Proving the ground-state spin of a seven-site cluster with 12 bonds as a hopping varies

The seven sites have one orbital each, and the 12 bonds are 1–2–…–7, 1–7, 2–7, 3–5, 3–6, 3–7 and 4–7. The Hamiltonian is H = −t Σ hᵢⱼ + Σ εᵢnᵢ + U Σ nᵢ↑nᵢ↓, where hᵢⱼ = Σσ (c†ᵢσ cⱼσ + h.c.) hops along a bond. Here t = 1 and U = 6, so energies are in units of t. The site energy εᵢ is −3 on site 5, and 0 elsewhere.

Let H(λ) be this Hamiltonian with the hopping on 3–5 multiplied by λ. E(S) is the finite model's lowest energy with eight electrons and total spin S. Which spin is lowest at each point of 0.4 ≤ λ ≤ 1.2?

Lower bounds are rounded down, intervals where the spin is proved are rounded inwards, and those that contain a crossing outwards. Percentages come from the printed intervals.

Values on a grid prove nothing in between, but each E is a minimum of functions linear in λ, and so is concave. It therefore lies above the chord through any two lower bounds, between their points, and below the straight line ⟨H(λ)⟩ of any one trial state, whose slope is that state's hopping energy on the scaled bonds per unit λ. The lower bounds below come from verified Cholesky factorizations (the numbers of multiplets are 490 for S = 0 and 588 for S = 1; 0.6 s in all), and the lines from the lowest state at each point, rounded upwards.

λ | E(0) ≥ | line above E(0) | E(1) ≥ | line above E(1) | other spins ≥
0.4 | −3.2581 | −3.324 + 0.1651λ | −3.1233 | −3.0669 − 0.1408λ | −2.6675
0.77 | −3.2533 | −3.1416 − 0.1448λ | −3.2517 | −2.8861 − 0.4745λ | −2.7809
0.8 | −3.2580 | −3.1211 − 0.171λ | −3.2661 | −2.8739 − 0.4901λ | −2.7931
1.2 | −3.3947 | −2.7877 − 0.5057λ | −3.4981 | −2.7059 − 0.66λ | −2.9922

The lines above E(1) from λ = 0.8 and 1.2 meet at λ ≈ 0.9888, at a height of −3.3585. The nearest rival chord, under E(0), is at −3.3225 there and clears both ends too, so S = 1 on that whole interval. Between λ = 0.77 and 0.8, the chord under E(1) minus the line −3.1416 − 0.1448λ above E(0) goes from 0.001396 to −0.00866, which gives S = 0 from 0.77 up to 0.7741. Between λ = 0.8 and 0.77, the chord under E(0) minus the line −2.8739 − 0.4901λ above E(1) goes from 0.00798 to −0.002023, which gives S = 1 from 0.8 down to 0.777. The points were chosen one at a time, each near the middle of a long stretch that was still open. Using every interval's chords and the lines from its two ends, they decide this much:

point added | proved | share of the range left open
0.4 and 1.2 | S = 0 on (0.4, 0.612); S = 1 on (0.99, 1.2) | 47%
0.8 | S = 0 on (0.4, 0.755); S = 1 on (0.784, 1.2) | 3.6%
0.77 | S = 0 on (0.4, 0.7741); S = 1 on (0.7758, 1.2) | 0.21%

The singlet and the triplet cross somewhere in 0.7741 ≤ λ ≤ 0.7758. At λ = 0.77 their lines' slopes are −0.1448 and −0.4745, so raising λ favours the triplet.